Ground-state bootstrap of a soft mode with two components

On the whole of ℝ², with ħ = 1, H = ½(p_x² + p_y²) + V and
  V = 3(x² + y²) + 0.5(x² + y²)² − 0.5x²y² + (x + y).
Bound the ground energy E₀ on both sides.

Bounds, including derived ones, are rounded outwards (lower ones down, upper ones up). Widths and growth factors come from the printed numbers, and keep two significant digits.

Expanded, V = 0.5x⁴ + 0.5x²y² + 0.5y⁴ + 3x² + 3y² + x + y. The ground state is invariant under (x, y) → (y, x). The partial derivatives of V are
  V_x = 2x³ + xy² + 6x + 1
  V_y = x²y + 2y³ + 6y + 1
Stationarity, ⟨[H, O]⟩ = 0, gives
  O = xp_x: ⟨p_x²⟩ = 2⟨x⁴⟩ + ⟨x²y²⟩ + 6⟨x²⟩ + ⟨x⟩
  O = p_x: 2⟨x³⟩ + ⟨xy²⟩ + 6⟨x⟩ + 1 = 0
So E₀ = ⟨ε⟩, with ε = 1.5x⁴ + 1.5x²y² + 1.5y⁴ + 6x² + 6y² + 1.5x + 1.5y.

Every state has ⟨O†O⟩ ≥ 0, and the ground state also has ⟨O†[H, O]⟩ ≥ 0, as O cannot lower its energy. For O = ∂_x + W, with a polynomial W, these are ⟨P⟩ ≥ 0 and ⟨N⟩ ≥ 0, where
  P = xV_x + W² − W_x, N = ½V_xx − 2WV_x + 0.5|∇W|², and likewise in the other variables.

From below:
  O = ∂_x + 0.38 + 2.6x − 0.01y − 0.1x² − 0.05y²: P₁ = 2.01x⁴ + 1.01x²y² + 0.0025y⁴ − 0.52x³ + 0.002x²y − 0.26xy² + 0.001y³ + 12.684x² − 0.052xy − 0.0379y² + 3.176x − 0.0076y − 2.4556
  O = ∂_y + 0.38 − 0.01x + 2.6y − 0.05x² − 0.1y²: P₂ = 0.0025x⁴ + 1.01x²y² + 2.01y⁴ + 0.001x³ − 0.26x²y + 0.002xy² − 0.52y³ − 0.0379x² − 0.052xy + 12.684y² − 0.0076x + 3.176y − 2.4556
  ε − 0.5P₁ − 0.5P₂ = 0.49375x⁴ + 0.49x²y² + 0.49375y⁴ + 0.2595x³ + 0.129x²y + 0.129xy² + 0.2595y³ − 0.32305x² + 0.052xy − 0.32305y² − 0.0842x − 0.0842y + 2.4556
This equals 2.36 + vᵀGv, where the positive pivots of G's Gaussian elimination show that it is a sum of squares:
  v = (y², xy, x², y, x, 1), G = [0.49375, 0, 0.235, 0.12975, 0.0553, −0.182; 0, 0.02, 0, 0.0092, 0.00919, 0.0067; 0.235, 0, 0.49375, 0.05531, 0.12975, −0.182; 0.12975, 0.0092, 0.05531, 0.04095, 0.0193, −0.0421; 0.0553, 0.00919, 0.12975, 0.0193, 0.04095, −0.0421; −0.182, 0.0067, −0.182, −0.0421, −0.0421, 0.0956], pivots ≈ 0.49, 0.020, 0.38, 0.0025, 4.4×10⁻⁴, 0.0020
Hence E₀ ≥ 2.36.

From above:
  O = ∂_x + 2.8x: N₃ = −11.2x⁴ − 5.6x²y² − 30.6x² + 0.5y² − 5.6x + 6.92
  O = ∂_y + 2.8y: N₄ = −5.6x²y² − 11.2y⁴ + 0.5x² − 30.6y² − 5.6y + 6.92
  −ε − 0.19N₃ − 0.19N₄ + 0.07V_x + 0.07V_y = 0.628x⁴ + 0.628x²y² + 0.628y⁴ + 0.14x³ + 0.07x²y + 0.07xy² + 0.14y³ − 0.281x² − 0.281y² − 0.016x − 0.016y − 2.4896
This equals −2.554 + vᵀGv:
  v = (y², x², y, x, 1), G = [0.628, 0.314, 0.07, 0.035, −0.16; 0.314, 0.628, 0.035, 0.07, −0.16; 0.07, 0.035, 0.039, 0, −0.008; 0.035, 0.07, 0, 0.039, −0.008; −0.16, −0.16, −0.008, −0.008, 0.0644], pivots ≈ 0.63, 0.47, 0.031, 0.031, 0.0030
Hence E₀ ≤ 2.554.

Give weight 1 to x and y and weight 2 to each momentum. Both conditions, for all O up to a total weight, and stationarity, for products of two such O, form a semidefinite program in the moments. Its least and greatest ⟨H⟩ bound E₀, and its duals are checked exactly. The width between the bounds is relative to the zero-point energy, E₀ − min V ≈ 2.61.

constraints | free moments | lower | upper | width | seconds
⟨V⟩ with position moments only | 8 | −0.1656 | none | — | 0.01
weight 2, without ⟨O†[H, O]⟩ ≥ 0 | 7 | 2.373 | none | — | 0.01
weight 2 (8 operators) | 10 | 2.373 | 2.527 | 0.059 | 0.02
weight 3 (16 operators) | 20 | 2.442536 | 2.4444 | 7.1×10⁻⁴ | 0.05
weight 4 (30 operators) | 30 | 2.44262307 | 2.4426262 | 1.2×10⁻⁶ | 0.1
weight 5 (50 operators) | 48 | 2.44262313 | 2.44262314 | 3.8×10⁻⁹ | 0.6

Trial states give E₀ ≤ 2.44278 (Hartree product) and E₀ ≤ 2.44262314 (44 oscillator states a variable). The bootstrap's upper bound passes the first at weight 4.

With constraints left out at weight 3, each bound's distance from the opposite end of the best interval, [2.44262313, 2.44262314], grows by the factor in brackets:

restriction | lower | upper
momenta appear in no product | 2.44188 (×8.5) | 2.527 (×47)
no O above weight 2 mixes variables | 2.4412 (×16) | 2.4455 (×1.6)
⟨O†O⟩ only without momenta | 1.29 (×13000) | 2.521 (×44)
⟨O†[H, O]⟩ ≥ 0 only to weight 2, stationarity kept | 2.373 (×800) | 2.527 (×47)
⟨O†O⟩ only to weight 2 | 2.373 (×800) | 2.526 (×47)

The same constraints bound other means. The further columns are uncertified.

mean of | certified at weight 3 | a loose optimum at weight 2, without ⟨O†[H, O]⟩ ≥ 0 | Hartree product state
x | [−0.13698, −0.13673] | −0.14 | −0.14
x² | [0.20250, 0.20289] | 0.21 | 0.20
xy | [0.01818, 0.01849] | 0.018 | 0.019
x⁴ | [0.1192, 0.1212] | 0.059 | 0.12
p_x² | [1.3594, 1.3612] | 1.29 | 1.36

The covariance of x and y is in [−0.00059, −0.00020], so they are anticorrelated. O = x − y + 0.02x² − 0.02y² − 0.03x³ + 0.01x²y − 0.01xy² + 0.03y³ has zero mean, ⟨O[H, O]⟩ ≤ 0.9512 and ⟨O²⟩ ≥ 0.3502, so E₁ − E₀ ≤ 2.717 (diagonalization gives 2.708). The variance of x is at least 0.183, so the dipole sum rule makes its polarizability at least 4 × 0.183² ≥ 0.133.